Barta and Temple with polynomials for a Coulomb-plus-linear potential in a ball

(a) A particle in the unit ball, with ψ = 0 on the boundary, has H = −∇² + V with V = −2/r − 20r (ħ²/2m = 1). E₀ is its lowest energy. Enclose E₀.
(b) As in (a), with V = −3/r − 20r.
(c) As in (a), with V = −4/r − 20r.

Bounds are rounded outwards (lower ones down, upper ones up), the second level without V is rounded down, and energy variances are rounded up. Gaps and percentages come from the rounded numbers as printed.

(a) The ground state has no node, so work among radial states. Here ∇²ψ = ψ″ + 2ψ′/r, with weight r².

If ψ > 0 inside, Barta's inequality gives E₀ ≥ inf U, where U = Hψ/ψ.

For ψ = (1 − r)(1 − r/12) = 1 − 13r/12 + r²/12, Hψ = 1/(6r) + 5/3 − 121r/6 + 65r²/3 − 5r³/3, and
  r(1 − r)(12 − r)(U + 47/6) = 2 + 114r − 2063r²/6 + 1607r³/6 − 20r⁴ = (r − 7/10)²[r(1439/6 − 20r) + 26/15] + (863/750 − 131r/120) ≥ 0
so E₀ ≥ −47/6 > −7.84.

For ψ = (1 − r)(1 + r²/2) = 1 − r + r²/2 − r³/2, Hψ = −1 − 15r + 21r² − 10r³ + 10r⁴, and
  (1 − r)(2 + r²)(U + 36/5) = 62/5 − 222r/5 + 246r²/5 − 136r³/5 + 20r⁴ = (r − 1/2)²[20(r − 9/50)² + 1744/125] + (112/5)(r − 5/8)² ≥ 0
so E₀ ≥ −36/5 = −7.2.

Without V the second level of this sector is 4π² > 39. As for hydrogen, −(1/5)∇² − 2/r ≥ −1²/(1/5) = −5, which leaves 4/5 of the kinetic energy. As
  V + 2/r + 20 = 20 − 20r = 20(1 − r) ≥ 0
H's second level is E₁ ≥ 156/5 − 5 − 20 > 6 = ρ. If E₁ ≥ ρ, then (H − E₀)(H − ρ) ≥ 0, so a state of mean energy η < ρ and variance σ² gives Temple's bounds η − σ²/(ρ − η) ≤ E₀ ≤ η.

For ψ = 1 − 2r² + r³, (H + 5)ψ = −2/r + 17 − 28r − 12r² + 45r³ − 20r⁴. Averaging over the normalized measure, ⟨rⁿ⟩ = 3/(n + 3). Then
  ‖ψ‖² = ⟨1 − 4r² + 2r³ + 4r⁴ − 4r⁵ + r⁶⟩ = 1 − 12/5 + 1 + 12/7 − 3/2 + 1/3 = 31/210
  (ψ, (H + 5)ψ) = ⟨−2/r + 17 − 24r − 48r² + 118r³ − 24r⁴ − 102r⁵ + 85r⁶ − 20r⁷⟩ = −3 + 17 − 18 − 144/5 + 59 − 72/7 − 153/4 + 85/3 − 6 = −1/420
  ‖(H + 5)ψ‖² = ⟨4/r² − 68/r + 401 − 904r + 196r² + 2282r³ − 3056r⁴ + 40r⁵ + 2505r⁶ − 1800r⁷ + 400r⁸⟩ = 12 − 102 + 401 − 678 + 588/5 + 1141 − 9168/7 + 15 + 835 − 540 + 1200/11 = 376/385
so η = −5 + (−1/420)/(31/210) = −311/62 and σ² = (376/385)/(31/210) − (1/62)² < 6.62. Thus E₀ ≥ −311/62 − 6.62/(6 + 311/62) > −5.62.

So −5.62 ≤ E₀ ≤ −5.01, a gap of 6.1% of the kinetic energy (9.96). Numerically (uncertified) E₀ ≈ −5.097. On the same scale the lower bounds −7.84, −7.20 and −5.62 miss it by 28%, 21% and 5.3%, and the upper by 0.87%.

(b) For ψ = (1 − r)(1 − r/2 + r²/2) = 1 − 3r/2 + r² − r³/2, Hψ = −3/2 − 17r + 63r²/2 − 20r³ + 10r⁴, and
  (1 − r)(2 − r + r²)(U + 29/3) = 49/3 − 63r + 247r²/3 − 149r³/3 + 20r⁴ = (r − 3/5)²[20(r − 77/120)² + 24479/720] + (21/10)(r − 11/15)² ≥ 0
so E₀ ≥ −29/3 > −9.67.

As for hydrogen, −(1/4)∇² − 3/r ≥ −(3/2)²/(1/4) = −9, which leaves 3/4 of the kinetic energy. As
  V + 3/r + 20 = 20 − 20r = 20(1 − r) ≥ 0
H's second level is E₁ ≥ 117/4 − 9 − 20 > 0 = ρ.

For ψ = 1 − r/2 − r² + r³/2, (H + 8)ψ = −2/r + 31/2 − 27r + r²/2 + 24r³ − 10r⁴. Averaging over the normalized measure, ⟨rⁿ⟩ = 3/(n + 3). Then
  ‖ψ‖² = ⟨1 − r − 7r²/4 + 2r³ + r⁴/2 − r⁵ + r⁶/4⟩ = 1 − 3/4 − 21/20 + 1 + 3/14 − 3/8 + 1/12 = 103/840
  (ψ, (H + 8)ψ) = ⟨−2/r + 33/2 − 131r/4 − 5r²/2 + 117r³/2 − 36r⁴ − 75r⁵/4 + 22r⁶ − 5r⁷⟩ = −3 + 33/2 − 393/16 − 3/2 + 117/4 − 108/7 − 225/32 + 22/3 − 3/2 = 41/672
  ‖(H + 8)ψ‖² = ⟨4/r² − 62/r + 1393/4 − 839r + 1297r²/2 + 757r³ − 6423r⁴/4 + 564r⁵ + 566r⁶ − 480r⁷ + 100r⁸⟩ = 12 − 93 + 1393/4 − 2517/4 + 3891/10 + 757/2 − 19269/28 + 423/2 + 566/3 − 144 + 300/11 = 3977/4620
so η = −8 + (41/672)/(103/840) = −3091/412 and σ² = (3977/4620)/(103/840) − (205/412)² < 6.78. Thus E₀ ≥ −3091/412 − 6.78/(3091/412) > −8.41.

So −8.41 ≤ E₀ ≤ −7.50, a gap of 9.1% of the kinetic energy (9.96). Numerically (uncertified) E₀ ≈ −7.527. On the same scale the lower bounds −9.67 and −8.41 miss it by 22% and 8.9%, and the upper by 0.27%.

(c) For ψ = (1 − r)(1 − r + r²) = 1 − 2r + 2r² − r³, Hψ = −4 − 16r + 44r² − 40r³ + 20r⁴, and
  (1 − r)(1 − r + r²)(U + 64/5) = 44/5 − 208r/5 + 348r²/5 − 264r³/5 + 20r⁴ = (r − 1/2)²[20(r − 41/50)² + 694/125] + (64/5)(r − 9/16)² ≥ 0
so E₀ ≥ −64/5 = −12.8.

As for hydrogen, −(1/3)∇² − 4/r ≥ −2²/(1/3) = −12, which leaves 2/3 of the kinetic energy. As
  V + 4/r + 20 = 20 − 20r = 20(1 − r) ≥ 0
H's second level is E₁ ≥ 26 − 12 − 20 = −6 = ρ.

For ψ = 1 − 3r/2 + r²/2, (H + 10)ψ = −1/r + 13 − 37r + 35r² − 10r³. Averaging over the normalized measure, ⟨rⁿ⟩ = 3/(n + 3). Then
  ‖ψ‖² = ⟨1 − 3r + 13r²/4 − 3r³/2 + r⁴/4⟩ = 1 − 9/4 + 39/20 − 3/4 + 3/28 = 2/35
  (ψ, (H + 10)ψ) = ⟨−1/r + 29/2 − 57r + 97r² − 81r³ + 65r⁴/2 − 5r⁵⟩ = −3/2 + 29/2 − 171/4 + 291/5 − 81/2 + 195/14 − 15/8 = 1/280
  ‖(H + 10)ψ‖² = ⟨1/r² − 26/r + 243 − 1032r + 2299r² − 2850r³ + 1965r⁴ − 700r⁵ + 100r⁶⟩ = 3 − 39 + 243 − 774 + 6897/5 − 1425 + 5895/7 − 525/2 + 100/3 = 79/210
so η = −10 + (1/280)/(2/35) = −159/16 and σ² = (79/210)/(2/35) − (1/16)² = 5053/768. Thus E₀ ≥ −159/16 − (5053/768)/(−6 + 159/16) = −2194/189 > −11.61.

So −11.61 ≤ E₀ ≤ −9.93, a gap of 17% of the kinetic energy (10.1). Numerically (uncertified) E₀ ≈ −10.102. On the same scale the lower bounds −12.80 and −11.61 miss it by 27% and 15%, and the upper by 1.7%.